Ground-state bootstrap of a Kerr oscillator with four-photon driving

A bosonic mode a has, with no cut-off on the number of quanta,
  H = a†²a² − 2a†a − 0.1(a†⁴ + a⁴).
Bound its lowest eigenvalue E₀ on both sides.

Bounds, including derived ones, are rounded outwards (lower ones down, upper ones up). Widths and growth factors come from the printed numbers, and keep two significant digits.

H conserves a†a modulo 4. Means are taken in a ground state, averaged over all phase rotations that fix H and complex conjugation, so they are real. The equation of motion is
  [a, H] = −0.4a†³ + 2a†a² − 2a
For y(m, n) = ⟨a†ᵐaⁿ⟩, stationarity is the recursion
  0.4n y(m + 3, n − 1) + 2(m − n) y(m + 1, n + 1) − 0.4m y(m − 1, n + 3) + 0.6n(n − 1) y(m + 2, n − 2) + (m − n)(m + n − 3) y(m, n) − 0.6m(m − 1) y(m − 2, n + 2) + 0.4n(n − 2)(n − 1) y(m + 1, n − 3) − 0.4m(m − 2)(m − 1) y(m − 3, n + 1) + 0.1n(n − 3)(n − 2)(n − 1) y(m, n − 4) − 0.1m(m − 3)(m − 2)(m − 1) y(m − 4, n) = 0
Some of its first cases, as ⟨[O, H]⟩ = 0, are
  O = a⁴: 8⟨a†a⁵⟩ − 1.6⟨a†³a³⟩ + 4⟨a⁴⟩ − 7.2⟨a†²a²⟩ − 9.6⟨a†a⟩ − 2.4 = 0
  O = a†a⁵: 0.4⟨a⁸⟩ + 8⟨a†²a⁶⟩ − 2⟨a†⁴a⁴⟩ + 12⟨a†a⁵⟩ − 12⟨a†³a³⟩ − 24⟨a†²a²⟩ − 12⟨a†a⟩ = 0
No operator lowers the ground energy, so ⟨O†[H, O]⟩ ≥ 0:
  O = a: 0.4⟨a⁴⟩ − 2⟨a†²a²⟩ + 2⟨a†a⟩ ≥ 0
  O = a†: −0.4⟨a⁴⟩ + 2⟨a†²a²⟩ + 2⟨a†a⟩ − 2 ≥ 0
  O = a†a: 1.6⟨a⁴⟩ ≥ 0
  O = a²: 0.8⟨a†a⁵⟩ − 4⟨a†³a³⟩ + 1.2⟨a⁴⟩ + 2⟨a†²a²⟩ ≥ 0
  O = a†²: −0.8⟨a†a⁵⟩ + 4⟨a†³a³⟩ − 2.8⟨a⁴⟩ + 22⟨a†²a²⟩ + 16⟨a†a⟩ − 4 ≥ 0

For a short certificate, H equals −3.06 + Σ v†Gv, where the positive pivots of G's Gaussian elimination show that it is a sum of squares:
  v = (a†a, 1), G = [0.7, −1.43; −1.43, 2.98], pivots ≈ 0.70, 0.059
    v†Gv = 0.7a†²a² − 2.16a†a + 2.98
  v = (a², a†²), G = [0.26, −0.1; −0.1, 0.04], pivots ≈ 0.26, 0.0015
    v†Gv = −0.1(a†⁴ + a⁴) + 0.3a†²a² + 0.16a†a + 0.08
So E₀ ≥ −3.06.

By themselves, squares O†O with O above degree 2 add nothing, since their leading terms can't cancel. They count in the rows that impose both ⟨O†O⟩ ≥ 0 and ⟨O†[H, O]⟩ ≥ 0. The table has the least and greatest ⟨H⟩ that the constraints allow, for all O up to a degree, from exactly checked semidefinite duals. The width between them is relative to 0.935, the best upper bound's gain over the best coherent state, whose energy is about −1.25.

constraints | free moments | lower | upper | width | seconds
squares only | 3 | −2.980 | none | — | 0.02
both, degree 2 | 4 | −2.980 | −0.499 | 2.7 | 0.04
both, degree 3 | 6 | −2.610 | −0.885 | 1.8 | 0.06
both, degree 4 | 7 | −2.184926 | −0.915 | 1.4 | 0.07
both, degree 5 | 9 | −2.18488883 | −2.134 | 0.054 | 0.1
both, degree 6 | 10 | −2.184888433 | −2.184873 | 1.7×10⁻⁵ | 0.2
both, degree 7 | 12 | −2.184888433 | −2.184888432 | 1.1×10⁻⁹ | 0.2

A trial state with 70 oscillator states gives E₀ ≤ −2.184888432. With constraints left out at degree 6, and a looser tolerance that alone can cost up to 10⁻⁸, each bound's distance from the opposite end of the best interval, [−2.184888433, −2.184888432], grows by the factor in brackets:

restriction | lower | upper
O above degree 2 only annihilates | −2.561 (×3.8×10⁸) | −0.499 (×1.1×10⁵)
O above degree 2 has at most one creation operator | −2.557 (×3.7×10⁸) | −0.499 (×1.1×10⁵)
⟨O†[H, O]⟩ ≥ 0 only to degree 5, stationarity kept | −2.184888435 (×3.0) | −2.18476 (×8.3)
⟨O†O⟩ only to degree 5 | −2.184888438 (×6.0) | −2.160 (×1600)

With ⟨H⟩ at most the trial state's energy, the constraints bound other means, beside uncertified values.

mean of | certified at degree 6 | an optimum with squares only
a†a | [2.03839, 2.03840] | 2.01
a†²a² | [2.27188, 2.27190] | 2.04

The best coherent state, rounded to a = 1.1, gives E₀ ≤ −1.248. On the Fock states |2⟩, |6⟩,
  H = [−2, −0.6√10; −0.6√10, 18],
and the vector (1, 0.09) gives E₀ ≤ −2.1780. The ratio ⟨a†²a²⟩/⟨a†a⟩² is in [0.5467, 0.5468], so the number distribution is narrower than Poisson's.